Certifying the spin gap of a C₁₁H₁₁ radical with one pentagon in the Hubbard model

The molecule is C₁₁H₁₁, with the SMILES [CH2]C1=C(C(=C)C=C)C(=C)C=C1. Its 11 carbons, numbered in that order, have one π orbital each, and the 11 bonds are 1–2–3–4–5, 6–7, 8–9, 10–11, 2–11, 3–8, 4–6 and 8–10. The Hamiltonian is H = −t Σ hᵢⱼ + U Σ nᵢ↑nᵢ↓, where hᵢⱼ = Σσ (c†ᵢσ cⱼσ + h.c.) hops along a bond. Here t = 1 and U = 1, so energies are in units of t.

For 11 π electrons in this finite lattice model, E(S) is the lowest energy with total spin S. Which spin lies lowest, and by how much?

Bounds are rounded outwards (lower ones down, upper ones up). Gaps and percentages come from the rounded numbers.

The Hückel levels are −2.362, −1.675, −1.247, −0.826, −0.539, 0, 0.445, 0.680, 1.508, 1.802 and 2.214, so 11 free electrons leave an open shell, with one in the orbital at 0. That level is spanned by |1⟩ − |3⟩ + |5⟩ + |9⟩. The odd ring on atoms 2, 3, 8, 10 and 11 puts the graph outside Lieb's theorem. The table has the first four of the six possible spins.

S | multiplets | free electrons | E(S) ≤ (Lanczos vector)
1/2 | 104,544 | −13.30 | −10.839
3/2 | 81,675 | −12.31 | −10.062
5/2 | 24,200 | −10.81 | −8.907
7/2 | 2,904 | −8.05 | −6.561

The trial states suggest Δ = E(3/2) − E(1/2) ≈ 0.777, but a positive lower bound on Δ needs a lower bound on E(3/2) above −10.839. We minimize ⟨H⟩ over moments for which ⟨A†B⟩ is a positive semidefinite matrix, and verify the dual solution in interval arithmetic. The sector enters as ⟨A†Z⟩ = 0 for Z = Σnᵢ − 11 and the total Sᶻ − S and S⁺, which annihilate a multiplet's top state. Moments are averaged over the symmetry (1↔9, 2↔8, 10↔11). Rung 0 draws A and B from 1, cᵢσ, nᵢ, nᵢ↑nᵢ↓, cᵢ↑cᵢ↓ and the spins Sᵢ, and each later rung adds a family, all together with adjoints, spin-rotated images and i ↔ j.

rung | added | moments | seconds | E(1/2) ≥ | E(3/2) ≥ | Δ ≥ | Δ ≤
0 | – | 457 and 457 | 0.5 | −13.275 | −12.237 | −1.398 | 3.213
1 | nᵢ↓cᵢ↑ on the 11 atoms | 655 and 655 | 1.0 | −11.021 | −10.286 | 0.553 | 0.959
2 | Sᶻᵢcⱼ↑ + S⁻ᵢcⱼ↓ on the 11 bonds | 1359 and 1359 | 4.4 | −10.919 | −10.165 | 0.674 | 0.857
3 | Sᶻᵢcₖ↑ + S⁻ᵢcₖ↓ on the 15 pairs i, k two bonds apart | 3011 and 3011 | 34 | −10.883 | −10.131 | 0.708 | 0.821
4 | c†ᵢσ cⱼσ′ and cᵢσ cⱼσ′ on the 11 bonds | 3857 and 3857 | 57 | −10.882 | −10.125 | 0.714 | 0.820

Rung 1 is the first to prove Δ > 0, and the last bracket is 14% as wide as the expected gap. For the other spins, rung 1 without the condition on S⁺ gives E(S) ≥ −9.023 for all S ≥ 5/2. So the ground state is a doublet, and these bounds put every other spin at least 0.714 higher. The differences of each rung's two lower bounds, 0.735, 0.754, 0.752 and 0.757 from rung 1 on, are only estimates. At rung 2, a rotation-invariant mixture with only ⟨S²⟩ ≥ 15/4 has 688 moments and gives E(3/2) ≥ −10.968, a loss of 0.803. Keeping Sᶻ = 3/2 but dropping the condition on S⁺ gives −10.166, a loss of 0.001.

Some uncertified moments at rung 4, beside the symmetry-averaged trial states', are:

moment | S = 1/2, optimum | S = 1/2, trial | S = 3/2, optimum | S = 3/2, trial
⟨Sᶻ₁⟩ | 0.135 | 0.140 | 0.320 | 0.337
⟨Sᶻ₂⟩ | −0.016 | −0.020 | 0.016 | 0.011
⟨Sᶻ₃⟩ | 0.131 | 0.146 | 0.151 | 0.156
⟨Sᶻ₄⟩ | −0.018 | −0.023 | 0.006 | −0.007
⟨Sᶻ₅⟩ | 0.151 | 0.158 | 0.262 | 0.250
⟨Sᶻ₆⟩ | 0.006 | 0.006 | 0.015 | 0.006
⟨Sᶻ₇⟩ | −0.009 | −0.015 | 0.049 | 0.015
⟨Sᶻ₁₀⟩ | 0.0004 | −0.005 | 0.173 | 0.191
⟨h₁₂⟩ | 1.447 | 1.468 | 1.097 | 1.075
⟨h₂₃⟩ | 0.930 | 0.924 | 0.870 | 0.855
⟨h₂,₁₁⟩ | 0.849 | 0.832 | 1.191 | 1.242
⟨h₃₄⟩ | 0.965 | 0.953 | 1.046 | 1.065
⟨h₄₅⟩ | 1.445 | 1.465 | 1.230 | 1.283
⟨h₄₆⟩ | 0.807 | 0.796 | 0.893 | 0.835
⟨h₆₇⟩ | 1.770 | 1.779 | 1.657 | 1.739
⟨h₁₀,₁₁⟩ | 1.598 | 1.622 | 0.934 | 0.846
electrons per orbital at −0.826 | 1.970 | 1.973 | 1.901 | 1.920
electrons per orbital at −0.539 | 1.930 | 1.956 | 1.089 | 1.052
electrons per orbital at 0.000 | 1.002 | 1.000 | 0.998 | 0.999
electrons per orbital at 0.445 | 0.061 | 0.041 | 0.914 | 0.998
electrons per orbital at 0.680 | 0.043 | 0.038 | 0.110 | 0.035

For other values of U the first rungs give these lower bounds on Δ.

U | E(1/2) ≤ | E(3/2) ≤ | difference | rung 1 | rung 2
2 | −8.844 | −8.219 | 0.625 | 0.090 | 0.385
4 | −6.076 | −5.655 | 0.421 | −0.491 | 0.032
8 | −3.478 | −3.241 | 0.237 | −0.670 | −0.117
16 | −1.811 | −1.688 | 0.123 | −0.465 | −0.079